Order of two Bloch levels at k = (1, 0) in a centred rectangular lattice with plane group cm

A particle in the infinite continuum has H = −∇² + V, with

V = −C₁ − 0.4 C₂
C₁ = cos x cos y
C₂ = sin 2y

The coordinates are the phases bᵢ·r of the conventional cell's reciprocal basis, so ∇² = ∂x² + 1.5∂y², with energies in units of ħ²b₁²/2m. Reciprocal vectors G = (h, j) have integer entries with h + j even, and |G|² = h² + 1.5j².

At Bloch vector k = (1, 0), sector A is even under (x, y) → (−x, y). Sector B is odd under (−x, y). Bound their lowest levels, E_A and E_B, and Δ = E_B − E_A.

Bounds are rounded outwards (lower ones down, upper ones up). Percentages, and bounds on Δ for this V, come from the printed numbers.

Term by term V ≥ −(1×1 + 0.4×1) = −1.4, and subdividing the cell proves V ≥ v = −1.22.

Sector A has symmetrized waves of kinetic energy 1, 1.5, 1.5, …, of which seven are needed.

function | kinetic energy t | mean square
f₁ = cos x | 1 | 1/2
f₂ = cos y | 1.5 | 1/2
f₃ = sin y | 1.5 | 1/2
f₄ = cos 2x cos y | 5.5 | 1/4
f₅ = cos x cos 2y | 7 | 1/4
f₆ = cos x sin 2y | 7 | 1/4
f₇ = sin 3y | 13.5 | 1/2

C₁f₁ = (1/2) f₂ + (1/2) f₄
C₂f₁ = f₆
Vf₁ = −0.5 f₂ − 0.5 f₄ − 0.4 f₆
C₁f₂ = (1/2) f₁ + (1/2) f₅
C₂f₂ = (1/2) f₃ + (1/2) f₇
Vf₂ = −0.5 f₁ − 0.2 f₃ − 0.5 f₅ − 0.2 f₇

So f₁ has energy θ = 1, and squared couplings (after normalization) w₂ = 0.5² = 0.25, w₄ = 0.5²/2 = 0.125 and w₆ = 0.4²/2 = 0.08. Orthogonal to f₁ and f₂, H ≥ t + v ≥ 1.5 − 1.22 = 0.28. So E = 0.235 is a lower bound if the Schur complement of H − E on f₁ and f₂ is nonnegative. Each other function lowers that by at most the product of its couplings over t + v − E, which leaves 1/2 × [[a, b], [b, c]], with
a = 0.765 − 0.125/4.045 − 0.08/5.545 ≥ 0.7196
c = 1.265 − 0.04/0.045 − 0.125/5.545 − 0.04/12.045 ≥ 0.3502
b = −0.5
As a > 0 and ac ≥ b², E_A ≥ 0.235. From above, f₁ + u f₂ has energy (1 − u + 1.5 u²)/(1 + u²), and u = 0.62 gives E_A ≤ 0.691.

Sector B starts at t = 1, 5.5, 5.5, …, of which eight are needed.

function | t | mean square
g₁ = sin x | 1 | 1/2
g₂ = sin 2x sin y | 5.5 | 1/4
g₃ = sin 2x cos y | 5.5 | 1/4
g₄ = sin x sin 2y | 7 | 1/4
g₅ = sin x cos 2y | 7 | 1/4
g₆ = sin 3x | 9 | 1/2
g₇ = sin 3x cos 2y | 15 | 1/4
g₈ = sin 2x sin 3y | 17.5 | 1/4

C₁g₁ = (1/2) g₃
C₂g₁ = g₄
Vg₁ = −0.5 g₃ − 0.4 g₄
C₁g₃ = (1/4) g₁ + (1/4) g₅ + (1/4) g₆ + (1/4) g₇
C₂g₃ = (1/2) g₂ + (1/2) g₈
Vg₃ = −0.25 g₁ − 0.2 g₂ − 0.25 g₅ − 0.25 g₆ − 0.25 g₇ − 0.2 g₈

Here θ = 1, and w₃ = 0.5²/2 = 0.125 and w₄ = 0.4²/2 = 0.08. Keeping g₁ and g₃, with E = 0.9555 below 5.5 − 1.22:
a = 0.0445 − 0.08/4.8245 ≥ 0.02791
c = 2.27225 − 0.02/3.3245 − 0.03125/4.8245 − 0.0625/6.8245 − 0.03125/12.8245 − 0.02/15.3245 ≥ 2.24685
b = −0.25
As a > 0 and ac ≥ b², E_B ≥ 0.9555. From above, g₁ + u g₃ has energy (1 − 0.5 u + 2.75 u²)/(1 + 0.5 u²), and u = 0.11 gives E_B ≤ 0.9724.

So far 0.2645 ≤ Δ ≤ 0.7374, which already puts A lower. Now let P project on a sector's n functions of least kinetic energy, listed above or not. Ritz's upper bound ignores the rest. Schur's lower bound keeps the couplings to them, but lowers V to −1.22 among them. Aronszajn's lowers W = V + 1.22 ≥ 0 to WP(PWP)⁻¹PW, and also bounds the second level, which Temple's inequality needs.

sector | n | Ritz (upper) | Schur | Aronszajn | Temple | (upper − best lower)/splitting | time
A | 1 | 1.00 | 0.01 | 0.17 | no bound | 259% | 3 ms
A | 3 | 0.678 | 0.629 | 0.632 | 0.386 | 14% | 3 ms
A | 7 | 0.6399 | 0.6384 | 0.6384 | 0.6185 | 0.47% | 3 ms
A | 16 | 0.6385572 | 0.6385487 | 0.6385488 | 0.6383060 | 0.0026% | 3 ms
A | 36 | 0.63854918 | 0.63854917 | 0.63854917 | 0.63854915 | 3.1×10⁻⁶% | 5 ms
B | 1 | 1.000 | 0.945 | 0.948 | 0.937 | 16% | 3 ms
B | 3 | 0.973 | 0.955 | 0.955 | 0.953 | 5.6% | 3 ms
B | 8 | 0.958880 | 0.958826 | 0.958827 | 0.958683 | 0.017% | 3 ms
B | 19 | 0.95883038 | 0.95883035 | 0.95883035 | 0.95883021 | 9.4×10⁻⁶% | 3 ms

Hence 0.32028117 ≤ Δ ≤ 0.32028121, and A is lower. Among all the levels at this k (uncertified), E_A is band 1 and E_B is band 2.

First-order perturbation theory gives Δ = 0, missing the splitting. Second order gives 1 − 0.25/0.5 − 0.125/4.5 − 0.08/6 ≈ 0.458889 for A, which is provably too low, by about 56% of |Δ|. For B it gives 1 − 0.125/4.5 − 0.08/6 ≈ 0.958889, which is provably too high, by about 0.018% of |Δ|.

By Hellmann–Feynman, ⟨C⟩ is a level's slope in that term's amplitude. Every term has mean 0 in f₁ and g₁. The means in the converged states are uncertified, and the last column is proved.

term | mean in state A | in state B | Δ without the term
C₁ | 0.50 | 0.06 | [−0.000001, 0.000001]
C₂ | 0.13 | 0.07 | [0.306, 0.307]